Borromean windows of ABCD and its parts, in soft-core wells

Particles move in the three-dimensional continuum at zero total momentum, with H = Σkᵢpᵢ² + gΣxᵢⱼ v(rᵢⱼ), p = −i∇ and v(r) = 1.5 exp(−(r/0.7)²) − exp(−r²). Here k = ħ²/2m is 1 for A, 1/2 for B, 1/4 for C and 1 for D, and x is 1 for AB, 0.58 for AC, 0.93 for AD, 0.5 for BC, 1 for BD and 0 for CD. For ABC, ABD, ACD, BCD and ABCD, numbered as written, bound the critical g above which H has negative spectrum. Which can be bound while none of their parts is?

Bounds are rounded outwards (lower ones down, upper ones up), which can only narrow a proved window. The table's ratios come from the printed bounds, and are also rounded outwards.

Counting nodes at zero energy shows that p² + gv first binds at g₀ ∈ [7.2314, 7.2315]. So a pair binds at g₀(kᵢ + kⱼ)/x, which is in [10.847, 10.848] for AB, [15.584, 15.586] for AC, [15.551, 15.552] for AD, [10.847, 10.848] for BC and [10.847, 10.848] for BD.
If the kinetic energy T is at least Σaᵢⱼpᵢⱼ², with each pᵢⱼ conjugate to rᵢⱼ, then H ≥ 0 for g ≤ g₀ min(a/x). The naive shares (kᵢ + kⱼ)/(number of bodies − 1) drop each pair's overall motion, and Hall and Post's (kᵢ + kⱼ)(mᵢ + mⱼ)/Σm do not. Better still, take a simplex with squared edges Dᵢⱼ, put (Dⱼₗ − Dᵢₗ)/2Dᵢⱼ of each spectator's pₗ into pᵢⱼ, match T whenever pᵢ = −pⱼ and the rest vanish, and tune D until a is nearly proportional to x. Shares and their equations are exact rationals, used unrounded, and decimals of a/x are rounded down. In the other direction, a trial state has negative energy above g = ⟨T⟩/⟨−Σxv⟩.

ABC. For AB, AC and BC, the naive a/x = (3/4, 1.077, 3/4) gives 5.423, and Hall and Post's (9/14, 1.539, 9/7) gives only 4.648. Edges D₁₂ = 91, D₁₃ = 92 and D₂₃ = 63 give p₁₂ = (p₁ − p₂)/2 − (29/182)p₃, p₁₃ = (p₁ − p₃)/2 − (7/46)p₂ and p₂₃ = (p₂ − p₃)/2 + (1/126)p₁. Matching needs
a₁₂ + 0.4253 a₁₃ + 0.2421 a₂₃ ≈ 1.5
0.4347 a₁₂ + a₁₃ + 0.2580 a₂₃ ≈ 1.25
0.1160 a₁₂ + 0.1210 a₁₃ + a₂₃ ≈ 0.75
so T ≈ 1.099 p₁₂² + 0.6312 p₁₃² + 0.5461 p₂₃². Now a/x ≥ (1.099, 1.088, 1.092), and nothing binds up to 7.867.

ABD. For AB, AD and BD, the naive a/x = (3/4, 1.075, 3/4) gives 5.423, and Hall and Post's (9/8, 1.075, 9/8) gives 7.773. Edges D₁₂ = 19, D₁₃ = 25 and D₂₃ = 19 give p₁₂ = (p₁ − p₂)/2 − (3/19)p₃, p₁₃ = (p₁ − p₃)/2 and p₂₃ = (p₂ − p₃)/2 + (3/19)p₁. Matching needs
a₁₂ + (1/4) a₁₃ + 0.1170 a₂₃ ≈ 1.5
0.4328 a₁₂ + a₁₃ + 0.4328 a₂₃ ≈ 2
0.1170 a₁₂ + (1/4) a₁₃ + a₂₃ ≈ 1.5
so T ≈ 1.110 p₁₂² + 1.039 p₁₃² + 1.110 p₂₃². Now a/x ≥ (1.110, 1.117, 1.110), and nothing binds up to 8.026.

ACD. For AC and AD, the naive a/x = (1.077, 1.075) gives 7.773, and Hall and Post's (1.795, 0.7168) gives only 5.183. Edges D₁₂ = 40, D₁₃ = 63 and D₂₃ = 67 give p₁₂ = (p₁ − p₂)/2 + (1/20)p₃, p₁₃ = (p₁ − p₃)/2 + (3/14)p₂ and p₂₃ = (p₂ − p₃)/2 + (23/134)p₁. Matching needs
a₁₂ + (4/49) a₁₃ + 0.1078 a₂₃ ≈ 1.25
0.2025 a₁₂ + a₁₃ + 0.4511 a₂₃ ≈ 2
0.3025 a₁₂ + (25/49) a₁₃ + a₂₃ = 1.25
so T ≈ 1.104 p₁₂² + 1.771 p₁₃² + 0.01257 p₂₃². Now a/x ≥ (1.903, 1.904), and nothing binds up to 13.761.

BCD. For BC and BD, the naive a/x = (3/4, 3/4) gives 5.423, and Hall and Post's (9/7, 9/14) gives only 4.648. Edges D₁₂ = 31, D₁₃ = 62 and D₂₃ = 71 give p₁₂ = (p₁ − p₂)/2 + (9/62)p₃, p₁₃ = (p₁ − p₃)/2 + (10/31)p₂ and p₂₃ = (p₂ − p₃)/2 + (31/142)p₁. Matching needs
a₁₂ + 0.0315 a₁₃ + 0.0793 a₂₃ ≈ 0.75
0.1259 a₁₂ + a₁₃ + 0.5160 a₂₃ ≈ 1.5
0.4162 a₁₂ + 0.6766 a₁₃ + a₂₃ ≈ 1.25
so T ≈ 0.7054 p₁₂² + 1.410 p₁₃² + 0.002331 p₂₃². Now a/x ≥ (1.410, 1.409), and nothing binds up to 10.189.

ABCD. For AB, AC, AD, BC and BD, the naive a/x = (1/2, 0.7183, 0.7168, 1/2, 1/2) gives 3.615, and Hall and Post's (9/16, 1.346, 0.5376, 9/8, 9/16) gives 3.887. Edges D₁₂ = 67, D₁₃ = 72, D₁₄ = 107, D₂₃ = 52, D₂₄ = 88 and D₃₄ = 100 give p₁₂ = (p₁ − p₂)/2 − (10/67)p₃ − (19/134)p₄, p₁₃ = (p₁ − p₃)/2 − (5/48)p₂ − (7/144)p₄, p₁₄ = (p₁ − p₄)/2 + (21/214)p₂ + (14/107)p₃, p₂₃ = (p₂ − p₃)/2 + (5/104)p₁ + (3/26)p₄, p₂₄ = (p₂ − p₄)/2 + (5/22)p₁ + (3/11)p₃ and p₃₄ = (p₃ − p₄)/2 + (7/40)p₁ + (9/50)p₂. Matching needs
a₁₂ + 0.3650 a₁₃ + 0.1615 a₁₄ + 0.2042 a₂₃ + 0.0744 a₂₄ + (2.5×10⁻⁵) a₃₄ ≈ 1.5
0.4215 a₁₂ + a₁₃ + 0.1363 a₁₄ + 0.3004 a₂₃ + 0.0021 a₂₄ + 0.1056 a₃₄ ≈ 1.25
0.4119 a₁₂ + 0.3010 a₁₃ + a₁₄ + 0.0045 a₂₃ + 0.5289 a₂₄ + 0.4556 a₃₄ ≈ 2
0.1230 a₁₂ + 0.1567 a₁₃ + 0.0011 a₁₄ + a₂₃ + 0.0517 a₂₄ + 0.1024 a₃₄ ≈ 0.75
0.1283 a₁₂ + 0.0031 a₁₃ + 0.3578 a₁₄ + 0.1479 a₂₃ + a₂₄ + 0.4624 a₃₄ ≈ 1.5
(5.6×10⁻⁵) a₁₂ + 0.2038 a₁₃ + 0.3980 a₁₄ + 0.3787 a₂₃ + 0.5971 a₂₄ + a₃₄ ≈ 1.25
so T ≈ 0.9745 p₁₂² + 0.5656 p₁₃² + 0.9086 p₁₄² + 0.4896 p₂₃² + 0.9725 p₂₄² + 0.007056 p₃₄². Now a/x ≥ (0.9744, 0.9751, 0.9769, 0.9791, 0.9724), and nothing binds up to 7.031.

Sums of correlated Gaussians (their number and time in brackets) give upper bounds. A cluster also has negative spectrum once any part of it does, which gives the better upper bound 10.848 for BCD (from BC). The last column is the critical g relative to the g at which one of the cluster's pairs first binds, so it is at most 1.
cluster | critical g ≥ | ≤, small basis | ≤, large basis | ratio
ABC | 7.867 | 9.729 (8, 0.09 s) | 9.414 (32, 0.5 s) | [0.725, 0.868]
ABD | 8.026 | 9.869 (8, 0.09 s) | 9.555 (32, 0.5 s) | [0.739, 0.881]
ACD | 13.761 | 15.877 (8, 0.1 s) | 15.204 (32, 0.6 s) | [0.884, 0.978]
BCD | 10.189 | 10.958 (8, 0.2 s) | 10.858 (32, 0.4 s) | [0.939, 1.000]
ABCD | 7.031 | 9.088 (10, 0.2 s) | 8.765 (48, 3.1 s) | [0.648, 0.809]
ABC is bound with no bound part for 9.414 < g ≤ 10.847. ABD is bound with no bound part for 9.555 < g ≤ 10.847. ACD is bound with no bound part for 15.204 < g ≤ 15.551. For BCD no window below the pair's 10.847 is proved. ABCD has negative spectrum before any pair does, but ABC is only excluded up to 7.867, so which of them binds first is undecided.